A wire network of nine cells at flux 2/5 per square

· · · · 1 1 2
· 3 4 5 6 7 ·
8 9 4 · · · ·

Equal digits mark the unit squares of one cell, and thin wires follow the cells' outlines. With f = 2/5 flux quanta per square, bound the lowest eigenvalue λ of (−i d/ds − a)², where a is the vector potential along a wire and junctions are Kirchhoff. In a superconductor, λ sets the Little–Parks shift of Tc.

Bounds are rounded outwards (lower ones down, upper ones up). Percentages come from the printed bounds.

From the picture's lower left corner, the junctions are at A(6, 3), B(2, 2), C(3, 2), D(4, 2), E(5, 2), F(6, 2), G(1, 1), H(2, 1), I(3, 1), J(4, 1), K(5, 1), L(1, 0), M(2, 0). A ring of length P whose flux is δ from an integer costs at least (2πδ/P)². Share out each wire's kinetic energy among rings:

cells enclosed | wires | P | flux | level | share | share×level ≥
1 | AD AF DE EF | 6 | 4/5 | π²/225 | 1/5 | 0.0087
2 | AF AF′ | 4 | 2/5 | π²/25 | 1/5 | 0.0789
3 | BG BH GH | 4 | 2/5 | π²/25 | 1/5 | 0.0789
5 | CD CI DJ IJ | 4 | 2/5 | π²/25 | 1/5 | 0.0789
6 | DE DJ EK JK | 4 | 2/5 | π²/25 | 1/5 | 0.0789
7 | EF EK FK | 4 | 2/5 | π²/25 | 1/5 | 0.0789
8 | GL GL′ | 4 | 2/5 | π²/25 | 1/5 | 0.0789
9 | GH GL HM LM | 4 | 2/5 | π²/25 | 1/5 | 0.0789
1, 2, 7 | AD AF′ DE EK FK | 10 | 8/5 | 4π²/625 | 1/5 | 0.0126
1, 6, 7 | AD AF DJ FK JK | 8 | 8/5 | π²/100 | 3/5 | 0.0592
3, 4, 9 | BC BG CI GL IM LM | 8 | 8/5 | π²/100 | 3/5 | 0.0592
4, 5, 6 | BC BH CD DE EK HM IJ IM JK | 10 | 8/5 | 4π²/625 | 1/5 | 0.0126
4, 8, 9 | BC BH CI GH GL′ IM LM | 10 | 8/5 | 4π²/625 | 1/5 | 0.0126

No wire's shares may exceed 1 in all, and each wire collects share×level from every ring through it. The phase θ is for later.

wire | cells beside it | ℓ | θ = 2πf∫x dy | share used | cost per probability
AD | 1 | 3 | −16π/5 | 1 | 0.0087 + 0.0126 + 0.0592 = 0.0805
AF | 1, 2 | 1 | −24π/5 | 1 | 0.0087 + 0.0789 + 0.0592 = 0.1468
AF′ | 2 | 3 | −28π/5 | 2/5 | 0.0789 + 0.0126 = 0.0915
BC | 4 | 1 | 0 | 1 | 0.0592 + 0.0126 + 0.0126 = 0.0844
BG | 3 | 2 | −4π/5 | 4/5 | 0.0789 + 0.0592 = 0.1381
BH | 3, 4 | 1 | −8π/5 | 3/5 | 0.0789 + 0.0126 + 0.0126 = 0.1041
CD | 5 | 1 | 0 | 2/5 | 0.0789 + 0.0126 = 0.0915
CI | 4, 5 | 1 | −12π/5 | 1 | 0.0789 + 0.0592 + 0.0126 = 0.1507
DE | 1, 6 | 1 | 0 | 4/5 | 0.0087 + 0.0789 + 0.0126 + 0.0126 = 0.1128
DJ | 5, 6 | 1 | −16π/5 | 1 | 0.0789 + 0.0789 + 0.0592 = 0.2170
EF | 1, 7 | 1 | 0 | 2/5 | 0.0087 + 0.0789 = 0.0876
EK | 6, 7 | 1 | −4π | 4/5 | 0.0789 + 0.0789 + 0.0126 + 0.0126 = 0.1830
FK | 7 | 2 | −24π/5 | 1 | 0.0789 + 0.0126 + 0.0592 = 0.1507
GH | 3, 9 | 1 | 0 | 3/5 | 0.0789 + 0.0789 + 0.0126 = 0.1704
GL | 8, 9 | 1 | −4π/5 | 1 | 0.0789 + 0.0789 + 0.0592 = 0.2170
GL′ | 8 | 3 | 0 | 2/5 | 0.0789 + 0.0126 = 0.0915
HM | 4, 9 | 1 | −8π/5 | 2/5 | 0.0789 + 0.0126 = 0.0915
IJ | 5 | 1 | 0 | 2/5 | 0.0789 + 0.0126 = 0.0915
IM | 4 | 2 | −12π/5 | 1 | 0.0592 + 0.0126 + 0.0126 = 0.0844
JK | 6 | 1 | 0 | 1 | 0.0789 + 0.0592 + 0.0126 = 0.1507
LM | 9 | 1 | 0 | 1 | 0.0789 + 0.0592 + 0.0126 = 0.1507

The cheapest wire bounds the whole, so λ ≥ 0.0805, set by AD. From above, London's trial state has constant modulus. If its phase winds (1, 0, 0, 1, 0, 1, 0, 0, 1) times around the cells, its loop currents 2πj obey Kirchhoff's equations, with lengths as resistances and winding − flux as the source:

6j₁ − j₂ − j₆ − j₇ = 1 − 4/5
−j₁ + 4j₂ = −2/5
4j₃ − j₄ − j₉ = −2/5
−j₃ + 6j₄ − j₅ − j₉ = 1 − 4/5
−j₄ + 4j₅ − j₆ = −2/5
−j₁ − j₅ + 4j₆ − j₇ = 1 − 2/5
−j₁ − j₆ + 4j₇ = −2/5
4j₈ − j₉ = −2/5
−j₃ − j₄ − j₈ + 4j₉ = 1 − 2/5

Thus j ≈ (0.0289, −0.0928, −0.0597, 0.0346, −0.0596, 0.1271, −0.0610, −0.0683, 0.1266), and Σj×(right side) ≈ 0.3015. Times 4π², over the total length 30, this gives λ ≤ 0.3968. The windings (1, 0, 0, 1, 0, 1, 0, 1, 0) give the next-lowest value, 0.4429.

Solving on each wire gives an exact count. The levels below k² number Σ⌊kℓ/π⌋ plus the negative pivots of the Hermitian matrix with diagonal Σ cot kℓ and off-diagonals −Σexp(iθ)/sin kℓ.

Here every kℓ is below π, so only the pivots count.

k | pivots, A to M | count
0.5418 | 1.55, 3.85, 4.01, 3.35, 3.86, 1.18, 3.33, 3.05, 2.13, 1.76, 1.70, 2.66, 0.0070 | 0
0.5419 | 1.55, 3.85, 4.01, 3.34, 3.86, 1.18, 3.33, 3.05, 2.13, 1.75, 1.70, 2.66, −0.00060 | 1

The count gives 0.29354 ≤ λ ≤ 0.29366. The rings reach 27% of that upper bound, and London's exceeds it by 35%.

The three methods at this and other fields:

flux f | rings' bound, best shares | λ | London's bound | windings
1/16 | 0.0190 | 0.0325 to 0.0326 | 0.0329 | (0, 0, 0, 0, 0, 0, 0, 0, 0)
1/8 | 0.0700 | 0.124 to 0.125 | 0.132 | (0, 0, 0, 0, 0, 0, 0, 0, 0)
3/16 | 0.0897 | 0.187 to 0.188 | 0.212 | (1, 0, 0, 1, 0, 0, 0, 0, 0)
1/4 | 0.123 | 0.209 to 0.210 | 0.237 | (1, 0, 0, 1, 0, 0, 0, 0, 0)
3/8 | 0.120 | 0.289 to 0.290 | 0.405 | (1, 0, 0, 1, 0, 1, 0, 0, 1)
2/5 | 0.0834 | 0.29354 to 0.29366 | 0.397 | (1, 0, 0, 1, 0, 1, 0, 0, 1)
1/2 | 0.154 | 0.319 to 0.320 | 0.462 | (1, 0, 0, 1, 1, 0, 1, 0, 1)